A correlation in the attractive lattice gas on a two-dimensional net with coordination 3 and 4

The infinite net has sites A, B, C and D in each cell (x,y). The bonds are A–B, A–C(−1,0), A–D(0,−1), B–C, B–D, B–D(0,−1), C–D and their translates, where a bare letter means cell 0. Each site holds n = 0 or 1 particles. The Boltzmann weight has a factor (5/2)^(nᵢnⱼ) for each bond and (1/5)^nᵢ for each site. Bound ⟨nᵢnⱼ⟩ on sites B and D(0,−1), averaged over the lattice's symmetries, in any periodic Gibbs state.

Bounds are rounded outwards (lower ones down, upper ones up), and the gaps between them come from the printed numbers.

Averaging over lattice symmetries keeps a state Gibbs. In a Gibbs state any finite set of free sites has Boltzmann probabilities given its boundary (the Dobrushin–Lanford–Ruelle equations), but the boundary's distribution is unknown. So any quantity's average lies between its least and greatest conditional mean, and terms that average to zero by symmetry may be added to it first. The tables give these conditional means, with one boundary state for each distinct row of means, and in each ⟨X⟩ is the wanted average.

Let site 0 = B be free, with the boundary 1 = A, 2 = C, 3 = D, 4 = D(0,−1). Take X = (n₀n₃ + n₀n₄)/2, Y = n₀ and V = (n₃ + n₄)/2. By symmetry ⟨Y⟩ = ⟨V⟩.
boundary | odds 0:1 | X | Y | V | X + (1/2)(Y − V) | X + (4/3)(Y − V)
0000 | 5:1 | 0 | 1/6 | 0 | 1/12 | 0.222
0001 | 2:1 | 1/6 | 1/3 | 1/2 | 1/12 | −0.056
0011 | 4:5 | 5/9 | 5/9 | 1 | 0.333 | −0.037
0100 | 2:1 | 0 | 1/3 | 0 | 0.167 | 0.444
0101 | 4:5 | 5/18 | 5/9 | 1/2 | 0.306 | 0.352
0111 | 8:25 | 25/33 | 25/33 | 1 | 0.636 | 0.434
1100 | 4:5 | 0 | 5/9 | 0 | 0.278 | 20/27
1101 | 8:25 | 25/66 | 25/33 | 1/2 | 0.508 | 0.722
1111 | 16:125 | 125/141 | 125/141 | 1 | 0.830 | 0.735
X + (1/2)(Y − V) is least at 0000 and 0001, so ⟨X⟩ ≥ 1/12. X + (4/3)(Y − V) is greatest at 1100, so ⟨X⟩ ≤ 20/27.

Let sites 0 = A and 1 = B be free, with the boundary 2 = C(−1,0), 3 = D(0,−1), 4 = C, 5 = D. Take X = n₁n₃, Y = n₁, V = n₃ and W = n₁n₅. By symmetry ⟨Y⟩ = ⟨V⟩ and ⟨X⟩ = ⟨W⟩.
boundary | odds 00:01:10:11 | X | Y | V | W | X + (3/4)(Y − V) + (4/11)(X − W) | X + (19/13)(Y − V) + (24/47)(X − W)
0000 | 10:2:2:1 | 0 | 1/5 | 0 | 0 | 0.150 | 0.292
0001 | 20:10:4:5 | 0 | 5/13 | 0 | 5/13 | 85/572 | 0.366
0010 | 20:10:4:5 | 0 | 5/13 | 0 | 0 | 0.288 | 0.562
0011 | 40:50:8:25 | 0 | 25/41 | 0 | 25/41 | 0.236 | 0.580
0100 | 8:4:4:5 | 3/7 | 3/7 | 1 | 0 | 0.156 | −0.188
0101 | 16:20:8:25 | 15/23 | 15/23 | 1 | 15/23 | 0.391 | 0.144
0110 | 16:20:8:25 | 15/23 | 15/23 | 1 | 0 | 0.628 | 0.477
0111 | 32:100:16:125 | 75/91 | 75/91 | 1 | 75/91 | 0.692 | 0.567
1000 | 20:4:10:5 | 0 | 3/13 | 0 | 0 | 0.173 | 0.337
1001 | 8:4:4:5 | 0 | 3/7 | 0 | 3/7 | 0.166 | 0.408
1010 | 8:4:4:5 | 0 | 3/7 | 0 | 0 | 0.321 | 0.626
1011 | 16:20:8:25 | 0 | 15/23 | 0 | 15/23 | 0.252 | 0.620
1100 | 16:8:20:25 | 11/23 | 11/23 | 1 | 0 | 0.261 | −0.040
1101 | 32:40:40:125 | 55/79 | 55/79 | 1 | 55/79 | 0.468 | 0.252
1110 | 32:40:40:125 | 55/79 | 55/79 | 1 | 0 | 0.722 | 0.608
1111 | 64:200:80:625 | 275/323 | 275/323 | 1 | 275/323 | 0.740 | 2663/4199
X + (3/4)(Y − V) + (4/11)(X − W) is least at 0001, so ⟨X⟩ ≥ 85/572. X + (19/13)(Y − V) + (24/47)(X − W) is greatest at 1111, so ⟨X⟩ ≤ 2663/4199.

Let sites 0 = D(0,−1), 1 = A and 2 = B be free, with the boundary 3 = B(0,−1), 4 = C(0,−1), 5 = C(−1,0), 6 = C, 7 = D. Take X = n₀n₂, Y = n₁, V = (n₄ + n₅ + n₆)/3 and W = (n₀n₃ + n₂n₇)/2. By symmetry ⟨Y⟩ = ⟨V⟩ and ⟨X⟩ = ⟨W⟩.
boundary | X | Y | V | W | X + (2/3)(Y − V) + (11/21)(X − W) | X + (17/30)(Y − V) + (11/17)(X − W)
00000 | 1/9 | 7/27 | 0 | 0 | 0.342 | 0.330
00001 | 1/5 | 23/75 | 0 | 7/30 | 0.387 | 0.352
00010 | 1/5 | 23/75 | 1/3 | 0 | 0.287 | 0.314
00011 | 5/17 | 91/255 | 1/3 | 35/102 | 179/630 | 0.276
00100 | 11/75 | 7/15 | 1/3 | 0 | 0.312 | 0.317
00101 | 55/219 | 115/219 | 1/3 | 115/438 | 0.373 | 0.352
00110 | 55/219 | 115/219 | 2/3 | 0 | 0.288 | 0.333
00111 | 275/783 | 455/783 | 2/3 | 0.3672 | 0.286 | 0.292
01001 | 25/73 | 79/219 | 1/3 | 115/438 | 0.403 | 0.410
01010 | 25/73 | 79/219 | 2/3 | 0 | 0.318 | 0.391
01011 | 125/261 | 323/783 | 2/3 | 0.367 | 0.368 | 0.407
01101 | 11/27 | 79/135 | 2/3 | 79/270 | 0.413 | 0.4355
01110 | 11/27 | 79/135 | 1 | 0 | 0.344 | 0.4360
01111 | 275/507 | 323/507 | 1 | 0.3895 | 0.381 | 0.4357
10001 | 25/73 | 79/219 | 0 | 115/219 | 0.487 | 0.429
10011 | 125/261 | 323/783 | 1/3 | 515/783 | 0.438 | 0.408
10101 | 11/27 | 79/135 | 1/3 | 79/135 | 0.482 | 0.435
10111 | 275/507 | 323/507 | 2/3 | 359/507 | 0.436 | 0.418
11011 | 625/977 | 0.461 | 2/3 | 0.776 | 0.431 | 0.435
11111 | 0.69339 | 0.68129 | 1 | 0.81442 | 0.418 | 0.434
X + (2/3)(Y − V) + (11/21)(X − W) is least at 00011, so ⟨X⟩ ≥ 179/630. X + (17/30)(Y − V) + (11/17)(X − W) is greatest at 01110, so ⟨X⟩ ≤ 0.4360.

Using every such identity gives a linear program for the boundary states' probabilities. Each row below adds one set of free sites, which replaces any that it contains. Gaps are relative to |⟨nᵢnⱼ⟩|, which is 0.368 at the last row's midpoint.
region added | unknowns | ⟨nᵢnⱼ⟩ ≥ | ⟨nᵢnⱼ⟩ ≤ | gap | time
each single site | 16 | 0.297 | 0.451 | 42% | 0.01 s
C(−1,0), A | 17 | 0.309 | 0.432 | 33% | <0.01 s
A, B | 23 | 0.317 | 0.426 | 30% | 0.01 s
D(0,−1), B | 43 | 0.346 | 0.394 | 13% | 0.02 s
A, B, C | 37 | 0.346 | 0.393 | 13% | 0.02 s
D(0,−1), A, B | 37 | 0.351 | 0.393 | 11% | 0.02 s
A, B, D, A(0,1) | 57 | 0.354 | 0.384 | 8.2% | 0.03 s
A, B, C, D, A(0,1) | 27 | 0.355 | 0.383 | 7.6% | 0.01 s
A, B, C, D, A(0,1), B(0,1) | 71 | 0.3636 | 0.3727 | 2.5% | 0.04 s
A, B, C, D, A(0,1), B(0,1), C(0,1) | 43 | 0.3639 | 0.3724 | 2.3% | 0.02 s

In row 10, the range is [0.1960, 0.5520] from one region and its own symmetries alone, [0.3630, 0.3767] with identities between single sites and [0.3639, 0.3724] with those between pairs. The largest shifts, in total variation, that each neighbour alone can cause in a site's distribution sum to as much as 4×2/9 ≈ 0.889, so Dobrushin's criterion proves the Gibbs state unique. With the weight (5/2)^(nᵢnⱼ) changed to w^(nᵢnⱼ), row 10 gives [0.0497, 0.0498] at w = 4/3, [0.0880, 0.0887] at w = 5/3, [0.9231, 0.9249] at w = 4 and [0.9896, 0.9898] at w = 6.